3-state Potts model on the honeycomb lattice, with J₁, J₂, J₃, J₅ and J₆

The infinite honeycomb lattice consists of the integer points (x, y) with x − y not divisible by 3, with metric R² = x² + xy + y². Each site has one of 3 colours s, and H = Σ J δ(sᵢ, sⱼ), counting each pair once, with couplings labelled by symmetry class.

class | R² | example | pairs per site
1 | 1 | (1,0) to (0,1) | 3/2
2 | 3 | (2,0) to (0,1) | 3
3 | 4 | (−1,0) to (1,0) | 3/2
5 | 9 | (−2,0) to (1,0) | 3
6 | 12 | (−2,0) to (0,2) | 3

Bound the ground-state energy per site, E₀, for (J₁, J₂, J₃, J₅, J₆) = (10, 5, −3, 2, 2), (−8, −4, 3, 1, 1), (−3, 1, 1, 1, −1), (20, −8, 11, −2, 6), (−20, 2, 2, 2, 1) and (−12, 7, 4, 1, 4).

With spatial averages P = ⟨δ(sᵢ, sⱼ)⟩, the energy per site is E = (3/2)J₁P₁ + 3J₂P₂ + (3/2)J₃P₃ + 3J₅P₅ + 3J₆P₆. An inequality that holds in every state of a small cluster can be averaged over all the cluster's symmetry images. That makes it a linear constraint on these moments in any configuration, periodic or not. Below, a, b, c, … are the values on a cluster's sites, in order, and brackets give the classes of their pairs. Each step adds a constraint that the last optimum violates, and minimizes E again. The steps were picked from a wider search, with the final certificate known.

For (10, 5, −3, 2, 2), E = 15P₁ + 15P₂ − (9/2)P₃ + 6P₅ + 6P₆. Term by term, E ≥ −9/2 at the moments (P₁, P₂, P₃, P₅, P₆) = (0, 0, 1, 0, 0).
On the triangle a (−1,0), b (1,0), c (1,2) [ab, bc in class 3; ac in 6], weights 1, −1, 1 give ⟨Σ N²⟩ = 3 − 4P₃ + 2P₆ ≥ 1, or L₁ = 1 − 2P₃ + P₆ ≥ 0. Here N is the total weight of the sites of one colour, and 3 integers with a given sum have the least Σ N² when as equal as possible. It was −1 at the last optimum; now linear programming gives E ≥ −9/4 at (0, 0, 1/2, 0, 0).
On the centred triangle a (1,−1), b (1,0), c (2,0), d (0,1) [ab, bc, bd in 1; ac, ad, cd in 2], unit weights give ⟨Σ N²⟩ = 4 + 6P₁ + 6P₂ ≥ 4+1+1, or L₂ = −1 + 3P₁ + 3P₂ ≥ 0. It was −1; now E ≥ 11/4 at (0, 1/3, 1/2, 0, 0).
On the centred triangle a (3,−2), b (−1,0), c (1,0), d (1,2) [ac, bc, cd in 3; ab, ad, bd in 6], weights 1, 1, −1, 1 give ⟨Σ N²⟩ = 4 − 6P₃ + 6P₆ ≥ 1+1, or L₃ = 1 − 3P₃ + 3P₆ ≥ 0. It was −1/2; now E ≥ 7/2 at (0, 1/3, 1/3, 0, 0).
On a (1,0), b (4,0), c (0,2), d (1,3) [ac, cd in 2; ab, ad, bd in 5; bc in 6], unit weights give ⟨Σ N²⟩ = 4 + 4P₂ + 6P₅ + 2P₆ ≥ 4+1+1, or L₄ = −1 + 2P₂ + 3P₅ + P₆ ≥ 0. It was −1/3; now E ≥ 4 at (0, 1/3, 2/3, 0, 1/3).
The certificate is E − 4 = 4L₂ + (3/2)L₃ + (3/2)L₄ + 3P₁ + (3/2)P₅, in which no term is negative. From above, a search of periodic cells suggests colour 1 at (0,−1), (2,0), (4,0), (0,1), (5,1), (1,2); colour 2 at (−1,0), (1,0), (2,1), (0,2), (0,4), (1,5); otherwise colour 3, with periods (3,3), (−3,6) (18-site 3×3 cell). Per cell 0 of 27, 18 of 54, 18 of 27, 0 of 54 and 18 of 54 pairs are alike, which matches the optimum, so E₀ = 4.
Relative to the ordering energy (a uniformly random configuration’s energy minus this one’s), 25/2 − 4 = 17/2, the gap went 100%, 74%, 15%, 5.9%, 0, and dropping one constraint reopens it to 43% (L₂), 6.9% (L₃) or 5.9% (L₄). For general couplings the multipliers are J₂ − J₃ − 2J₆ on L₂, −J₃/2 on L₃, (3J₃ + 6J₆)/2 on L₄, (3J₁ − 6J₂ + 6J₃ + 12J₆)/2 on P₁ and (6J₅ − 9J₃ − 18J₆)/2 on P₅. Varying J₅ alone, the proof holds for J₅ ≥ 3/2.

For (−8, −4, 3, 1, 1), E = −12P₁ − 12P₂ + (9/2)P₃ + 3P₅ + 3P₆. With L₁ to L₄, E ≥ −24 at (1, 1, 0, 0, 0).
On (−1,0), (1,0), (0,1) [bc in 1; ac in 2; ab in 3], weights 1, 1, −1 give ⟨Σ N²⟩ = 3 − 2P₁ − 2P₂ + 2P₃ ≥ 1, or L₅ = 1 − P₁ − P₂ + P₃ ≥ 0. It was −1; now E ≥ −33/2 at (1, 1, 1, 0, 1).
On (−1,0), (1,0), (2,0) [bc in 1; ab in 3; ac in 5], weights 1, −1, 1 give ⟨Σ N²⟩ = 3 − 2P₁ − 2P₃ + 2P₅ ≥ 1, or L₆ = 1 − P₁ − P₃ + P₅ ≥ 0. It was −1; now E ≥ −61/4 at (1/2, 1, 1/2, 0, 1/6).
On (0,−1), (1,0), (2,1) [ab, bc in 2; ac in 6], weights 1, −1, 1 give ⟨Σ N²⟩ = 3 − 4P₂ + 2P₆ ≥ 1, or L₇ = 1 − 2P₂ + P₆ ≥ 0. It was −5/6; now E ≥ −14 at (1, 2/3, 2/3, 2/3, 1/3).
On (1,0), (2,0), (0,1) [ab, ac in 1; bc in 2], weights −1, 1, 1 give ⟨Σ N²⟩ = 3 − 4P₁ + 2P₂ ≥ 1, or L₈ = 1 − 2P₁ + P₂ ≥ 0. It was −1/3; now E ≥ −111/8 at (3/4, 1/2, 1/4, 0, 0).
On the centred triangle a (−1,0), b (2,0), c (0,1), d (−1,3) [ac, bc, cd in 2; ab, ad, bd in 5], weights 1, 1, −1, 1 give ⟨Σ N²⟩ = 4 − 6P₂ + 6P₅ ≥ 1+1, or L₉ = 1 − 3P₂ + 3P₅ ≥ 0. It was −1/2; now E ≥ −55/4 at (5/6, 2/3, 1/2, 1/3, 1/3).
The certificate is E + 55/4 = (27/4)L₅ + (9/4)L₆ + 3L₇ + (3/2)L₈ + (1/4)L₉. Take colour 1 where x − y ≡ 1, 2, 4, 5 mod 12; otherwise colour 2 (8-site cell). Per cell 10 of 12, 16 of 24, 6 of 12, 8 of 24 and 8 of 24 pairs are alike, which matches the optimum, so E₀ = −55/4.
Relative to the ordering energy, −9/2 + 55/4 = 37/4, the gap went 111%, 30%, 16%, 2.7%, 1.4%, 0, and dropping one constraint reopens it to 57% (L₅), 8.1% (L₆), 8.1% (L₇), 2.7% (L₈) or 1.4% (L₉). As P₆ = 1/3 − 2L₅ − 2L₆ + L₇ + 2L₈ + (2/3)L₉, any configuration within ε of E₀ has 1/3 − (8/9)ε ≤ P₆ ≤ 1/3 + (8/3)ε.

For (−3, 1, 1, 1, −1), E = −(9/2)P₁ + 3P₂ + (3/2)P₃ + 3P₅ − 3P₆. With L₁ to L₉, E ≥ −21/4 at (1/2, 0, 0, 0, 1).
On the sites of L₂, weights 1, −1, 1, 1 give ⟨Σ N²⟩ = 4 − 6P₁ + 6P₂ ≥ 1+1, or L₁₀ = 1 − 3P₁ + 3P₂ ≥ 0. It was −1/2; now E ≥ −5 at (2/3, 1/3, 0, 0, 1).
On (1,0), (4,0), (0,2) [ac in 2; ab in 5; bc in 6], weights 1, 1, −1 give ⟨Σ N²⟩ = 3 − 2P₂ + 2P₅ − 2P₆ ≥ 1, or L₁₁ = 1 − P₂ + P₅ − P₆ ≥ 0. It was −1/3; now E ≥ −9/2 at (1/3, 0, 0, 0, 1).
On the rhombus a (1,−1), b (−1,0), c (2,0), d (0,1) [ab, ac, ad, bd, cd in 2; bc in 5], unit weights give ⟨Σ N²⟩ = 4 + 10P₂ + 2P₅ ≥ 4+1+1, or L₁₂ = −1 + 5P₂ + P₅ ≥ 0. It was −1; now E ≥ −17/4 at (1/2, 1/6, 0, 1/6, 1).
The certificate is E + 17/4 = (3/2)L₁₀ + (11/4)L₁₁ + (1/4)L₁₂ + (3/2)P₃ + (1/4)(1 − P₆). Take colour 1 at (0,1), (0,2); colour 2 at (1,2), (1,3); otherwise colour 3, with periods (2,2), (−2,4) (8-site 2×2 cell). Per cell 6 of 12, 4 of 24, 0 of 12, 4 of 24 and 24 of 24 pairs are alike, which matches the optimum, so E₀ = −17/4.
Relative to the ordering energy, 17/4, the gap went 24%, 18%, 5.9%, 0, and dropping one constraint reopens it to 8.8% (L₁₀), 18% (L₁₁) or 5.9% (L₁₂). For general couplings the multipliers are −J₁/2 on L₁₀, (10J₅ − J₁ − 2J₂)/4 on L₁₁, (J₁ + 2J₂ + 2J₅)/4 on L₁₂, 3J₃/2 on P₃ and (J₁ + 2J₂ − 10J₅ − 12J₆)/4 on (1 − P₆). Varying J₆ alone, the proof holds for J₆ ≤ −11/12.

For (20, −8, 11, −2, 6), E = 30P₁ − 24P₂ + (33/2)P₃ − 6P₅ + 18P₆. With L₁ to L₁₂, E ≥ −18 at (0, 1/2, 0, 1, 0).
On the sites of L₁₁, weights −1, 1, 1 give ⟨Σ N²⟩ = 3 − 2P₂ − 2P₅ + 2P₆ ≥ 1, or L₁₃ = 1 − P₂ − P₅ + P₆ ≥ 0. It was −1/2; now E ≥ −15 at (0, 1/2, 0, 1/2, 0).
On the sites of L₃, unit weights give ⟨Σ N²⟩ = 4 + 6P₃ + 6P₆ ≥ 4+1+1, or L₁₄ = −1 + 3P₃ + 3P₆ ≥ 0. It was −1; now E ≥ −14 at (0, 2/3, 0, 2/3, 1/3).
On a (3,−2), b (−1,0), c (2,0), d (0,1), e (1,2) [ac, bd, cd, ce, de in 2; ad, bc in 5; ab, ae, be in 6], weights 1, 1, −1, −1, 1 give ⟨Σ N²⟩ = 5 − 6P₂ − 4P₅ + 6P₆ ≥ 1, or L₁₅ = 2 − 3P₂ − 2P₅ + 3P₆ ≥ 0. It was −1/3; now E ≥ −13 at (0, 2/3, 0, 1/2, 1/3).
The certificate is E + 13 = (15/2)L₇ + (1/2)L₁₄ + 3L₁₅ + 30P₁ + 15P₃. Take colour 1 at (0,−4), (1,−1), (2,0), (−4,1), (0,1), (1,2), (2,4), (1,6); colour 2 at (0,−1), (−2,0), (1,0), (−1,1), (2,3), (0,4), (1,5), (0,7); otherwise colour 3, with periods (3,−3), (6,6) (24-site cell). Per cell 0 of 36, 48 of 72, 0 of 36, 36 of 72 and 24 of 72 pairs are alike, which matches the optimum, so E₀ = −13.
Relative to the ordering energy, 23/2 + 13 = 49/2, the gap went 20%, 8.2%, 4.1%, 0, and dropping one constraint reopens it to 4.1% (L₇), 2.0% (L₁₄) or 4.1% (L₁₅). The simpler choice of colour 1 where x − y ≡ 2 mod 3; otherwise colour 2 (2-site cell) has moments (0, 1, 0, 1, 1), so the certificate's nonzero term is L₁₄ = 2, and it lies (1/2)·2 = 1 above the lower bound.

For (−20, 2, 2, 2, 1), E = −30P₁ + 6P₂ + 3P₃ + 6P₅ + 3P₆. With L₁ to L₁₅, E ≥ −123/7 at (16/21, 11/21, 2/7, 4/21, 1/21).
On a (−1,0), b (1,0), c (0,1), d (1,2) [bc in 1; ac, cd in 2; ab, bd in 3; ad in 6], weights 1, 1, −1, 1 give ⟨Σ N²⟩ = 4 − 2P₁ − 4P₂ + 4P₃ + 2P₆ ≥ 1+1, or L₁₆ = 1 − P₁ − 2P₂ + 2P₃ + P₆ ≥ 0. It was −4/21; now E ≥ −87/5 at (11/15, 7/15, 1/3, 2/15, 0).
On a (2,−2), b (−2,0), c (1,0), d (0,2) [ac, cd in 2; bc in 5; ab, ad, bd in 6], weights 1, 1, −1, 1 give ⟨Σ N²⟩ = 4 − 4P₂ − 2P₅ + 6P₆ ≥ 1+1, or L₁₇ = 1 − 2P₂ − P₅ + 3P₆ ≥ 0. It was −1/15; now E ≥ −365/21 at (46/63, 29/63, 20/63, 8/63, 1/63).
On a (1,−1), b (1,0), c (2,0), d (2,1), e (3,1), f (0,2) [ab, bc, cd, de in 1; ac, bd, bf, ce, df in 2; cf in 3; ad, af, be, ef in a further class 4, with R² = 7; ae in 6], weights 1, −1, 1, −1, 1, 1 give ⟨Σ N²⟩ = 6 − 8P₁ + 2P₂ + 2P₃ + 2P₆ ≥ 1+1, or L₁₈ = 2 − 4P₁ + P₂ + P₃ + P₆ ≥ 0. It was −8/63; now E ≥ −17 at (4/5, 3/5, 2/5, 4/15, 1/5).
The certificate is E + 17 = 9L₈ + 2L₉ + 3L₁₈. Take colour 1 where x − y ≡ 1, 2 mod 9; colour 2 for 4, 5; otherwise colour 3 (6-site cell). Per cell 6 of 9, 6 of 18, 0 of 9, 0 of 18 and 6 of 18 pairs are alike, and the moments are (2/3, 1/3, 0, 0, 1/3), so E₀ = −17.
Relative to the ordering energy, −4 + 17 = 13, the gap went 4.4%, 3.1%, 2.9%, 0, and dropping one constraint reopens it to 12% (L₈), 7.7% (L₉) or 2.9% (L₁₈). The simpler choice of colour 1 where x − y ≡ 1, 2 mod 6; otherwise colour 2 (4-site cell) has moments (2/3, 1/3, 0, 1/3, 1), so the certificate's nonzero terms are L₉ = 1 and L₁₈ = 2/3, and it lies 2·1 + 3·(2/3) = 4 above the lower bound.

For (−12, 7, 4, 1, 4), E = −18P₁ + 21P₂ + 6P₃ + 3P₅ + 12P₆. With L₁ to L₁₈, E ≥ −37/13 at (19/39, 2/13, 1/3, 3/13, 0).
On the sites of L₁₇, unit weights give ⟨Σ N²⟩ = 4 + 4P₂ + 2P₅ + 6P₆ ≥ 4+1+1, or L₁₉ = −1 + 2P₂ + P₅ + 3P₆ ≥ 0. It was −6/13; now E ≥ −9/4 at (2/3, 1/3, 1/4, 1/12, 1/12).
On a (0,−1), b (−2,0), c (1,0), d (−3,2), e (0,2) [ab, ac, bd, ce in 2; ad, ae, bc, de in 5; be, cd in 6], unit weights give ⟨Σ N²⟩ = 5 + 8P₂ + 8P₅ + 4P₆ ≥ 4+4+1, or L₂₀ = −1 + 2P₂ + 2P₅ + P₆ ≥ 0. It was −1/12; now E ≥ −11/5 at (2/3, 1/3, 4/15, 2/15, 1/15).
On a (3,−2), b (1,−1), c (−1,0), d (1,0), e (2,0), f (0,1), g (1,2) [bd, de, df in 1; ab, ae, bc, be, bf, cf, ef, eg, fg in 2; ad, cd, dg in 3; af, bg, ce in 5; ac, ag, cg in 6], weights 1, 1, 1, −1, 1, 1, 1 give ⟨Σ N²⟩ = 7 − 6P₁ + 18P₂ − 6P₃ + 6P₅ + 6P₆ ≥ 4+4+1, or L₂₁ = −1 − 3P₁ + 9P₂ − 3P₃ + 3P₅ + 3P₆ ≥ 0. It was −1/5; now E ≥ −2 at (2/3, 1/3, 2/9, 1/9, 1/9).
The certificate is E + 2 = 3L₈ + 3L₁₀ + 3L₁₄ + L₂₁. Take colour 1 where x + y ≡ 0, 1 mod 6; colour 2 for 2, 3; otherwise colour 3 (12-site cell). Per cell 12 of 18, 12 of 36, 6 of 18, 12 of 36 and 0 of 36 pairs are alike, and the moments are (2/3, 1/3, 1/3, 1/3, 0), so E₀ = −2.
Relative to the ordering energy, 8 + 2 = 10, the gap went 8.5%, 2.5%, 2.0%, 0, and dropping one constraint reopens it to 15% (L₁₀), 17% (L₁₄) or 2.0% (L₂₁). Dropping just L₈ costs nothing. The simpler choice of colour 1 at (1,0), (0,1); colour 2 at (2,0), (2,1); otherwise colour 3, with periods (3,0), (0,3) (6-site √3×√3 cell) has moments (1/3, 0, 1/3, 1, 0), so the certificate's nonzero term is L₈ = 1/3, and it lies 3·(1/3) = 1 above the lower bound.

The searches whose results were kept took 0.06 s, with candidate clusters and inequalities already listed.